First hole band in a continuum model of twisted bilayer MoTe₂ at 3°, with a 10 meV bias

Take a moiré period of 6.7 nm and a mass of 0.6 mₑ, rounded so that a wave p = (h, j), in reciprocal vectors 60° apart, costs 74|p|² = 74(h² + hj + j²) meV. Summing over g = (1, 0), (−1, 1), (0, −1), and with illustrative couplings, one valley's holes see −16 Σ cos(g·r + 50°) + 5 in layer 1 and −16 Σ cos(g·r − 50°) − 5 in layer 2. Tunnelling out of layer 2 multiplies by −24 Σ exp(iq·r), over q = (−1/3, −1/3), (2/3, −1/3), (−1/3, 2/3). Bloch vector k has p = k + G + K in layer 1 and k + G − K in layer 2, with K = (1/3, 1/3). G is any reciprocal vector. With bands E₁(k) ≤ E₂(k) ≤ …, bound the first one's width W and the gap Δ = min E₂ − max E₁, and test whether the band is topological.

Bounds not marked as approximate are rounded outwards (lower ones down, upper ones up), scaled squared distances up and margins down. Percentages and bounds on W and Δ come from the printed numbers.

The potential is at least −35.9 and the tunnelling at most 72 in norm, so H ≥ 74|p|² − 107.9. Using that on the waves beyond a cutoff, in the Schur complement, gives a lower matrix to set against Ritz's. At Γ and ±K, combine each wave with its turns by 120°, which takes (1, 0) to (−1, 1), and by 240°, weighted by 1, ωᵐ and ω²ᵐ, with ω = exp(2πi/3). H conserves this rotation index m, and the waves with |p|² ≤ 1/3 give these small matrices:

k | m | layer: diagonal entry | size of coupling | lowest level ≤ | with more waves
Γ | 0 | 1: 74/3 + 5 − 16 cos 50° ≈ 19.38; 2: 74/3 − 5 − 16 cos 50° ≈ 9.38 | 48 | −33.87 | [−44.00, −43.99]
Γ | 1 | 1: 74/3 + 5 − 16 cos 170° ≈ 45.42; 2: 74/3 − 5 − 16 cos 170° ≈ 35.42 | 24 | 15.91 | [−2.32, −2.31]
Γ | 2 | 1: 74/3 + 5 − 16 cos 290° ≈ 24.19; 2: 74/3 − 5 − 16 cos 290° ≈ 14.19 | 24 | −5.32 | [−10.60, −10.59]
K | 0 | 1: 74/3 + 5 − 16 cos 50° ≈ 19.38; 2: −5 | 24√3 | −36.12 | [−48.67, −48.66]
K | 1 | 1: 74/3 + 5 − 16 cos 290° ≈ 24.194 | – | 24.20 | [2.77, 2.78]
K | 2 | 1: 74/3 + 5 − 16 cos 170° ≈ 45.424 | – | 45.43 | [8.42, 8.43]
−K | 0 | 1: 5; 2: 74/3 − 5 − 16 cos 50° ≈ 9.38 | 24√3 | −34.43 | [−47.61, −47.60]
−K | 1 | 2: 74/3 − 5 − 16 cos 290° ≈ 14.194 | – | 14.20 | [−2.73, −2.72]
−K | 2 | 2: 74/3 − 5 − 16 cos 170° ≈ 35.424 | – | 35.43 | [5.42, 5.43]

In the whole zone |k| ≤ 1/√3, and one lower matrix serves for all levels below 4 if the omitted waves lie higher:

waves | omitted waves at least | upper − lower for E₁ and E₂ at the corners
24 | 74(√(13/3) − 1/√3)² − 107.9 ≈ 60 | up to about 4.7
42 | 74(√(19/3) − 1/√3)² − 107.9 ≈ 170 | up to about 0.10
72 | 74(√(31/3) − 1/√3)² − 107.9 ≈ 407 | up to about 0.00035

The rotations and a mirror with complex conjugation leave 1/6 of the zone, a triangle with corners Γ = (0, 0), K′ = (2/3, −1/3) and K = (1/3, 1/3) (K′ is equivalent to −K). Cut it into cells, and let μ ≤ E₁ be the lower matrix's least eigenvalue. For any point c, μ − 74|k − c|² is concave in k, so its least value at the corners bounds the whole cell. With rounded entries, four triangles give E₁ ≥ −52.29:

corners | μ there | c | 74 × squared distance to c | least difference
Γ, (1/3, −1/6), (1/6, 1/6) | −44.00, −46.27, −46.70 | (0.23, 0.01) | 4.10, 1.75, 1.38 | −48.10
(1/6, 1/6), (1/3, −1/6), K | −46.70, −46.27, −48.67 | (0.33, 0.12) | 1.58, 6.02, 3.43 | −52.29
(1/3, −1/6), (1/2, 0), K | −46.27, −47.73, −48.67 | (0.33, 0.12) | 6.02, 1.70, 3.43 | −52.29
(1/3, −1/6), K′, (1/2, 0) | −46.27, −47.61, −47.73 | (0.54, −0.16) | 3.27, 1.79, 1.54 | −49.54

From above, freeze each cell's lowest state at its centre. Its energy is convex in k, so the corners prove E₁ ≤ −40.54:

corners | frozen state's energy there
Γ, (1/3, −1/6), (1/6, 1/6) | −41.16, −43.77, −44.07
(1/6, 1/6), (1/3, −1/6), K | −46.06, −40.54, −44.96
(1/3, −1/6), (1/2, 0), K | −41.26, −47.22, −44.26
(1/3, −1/6), K′, (1/2, 0) | −44.67, −45.74, −45.51

E₂ is bounded from below like E₁, after adding to the lower matrix a large multiple of the projector on the centre's lowest state, which has rank one. Conversely, E₁ ≤ −48.66369 at K, E₁ ≥ −43.99215 at Γ and E₂ ≤ −10.59911 at Γ, so Δ ≤ 33.39304 and W ≥ 4.67154. The slack is the distance to that, as a share of it. Now bisect the worst cell repeatedly, each half keeping its parent's bound if that is better. Here the corner values and distances aren't rounded.

triangles, at most | min E₁ ≥ | max E₁ ≤ | min E₂ ≥ | W ≤ | slack | time
4 | −52.17 | −40.54 | −12.29 | 11.63 | 149% | 0.1 s
16 | −48.73 | −43.83 | −10.61 | 4.90 | 4.9% | 0.7 s
64 | −48.66373 | −43.99214 | −10.60083 | 4.67159 | 0.0011% | 1.8 s

So 4.67154 ≤ W ≤ 4.67159 and 33.39131 ≤ Δ ≤ 33.39304 meV. The band is isolated, with Δ/W ≥ 7.1, and has m = 0, 0 and 0 at Γ, K and −K. Up to sign, their sum is the Chern number modulo 3, so that is a multiple of 3, perhaps zero.

As the bias (half of which is added to layer 1, and half taken from the last layer) varies from its 10 meV, these are the lowest state's m and the least margin by which it lies below the next:

bias | Γ | K | −K
0 | 0, by 33 | 0, by 48 | 0, by 48
5 | 0, by 33 | 0, by 49 | 0, by 46
15 | 0, by 33 | 0, by 53 | 0, by 43
40 | 0, by 30 | 0, by 60 | 0, by 36
80 | 0, by 24 | 0, by 64 | 0, by 27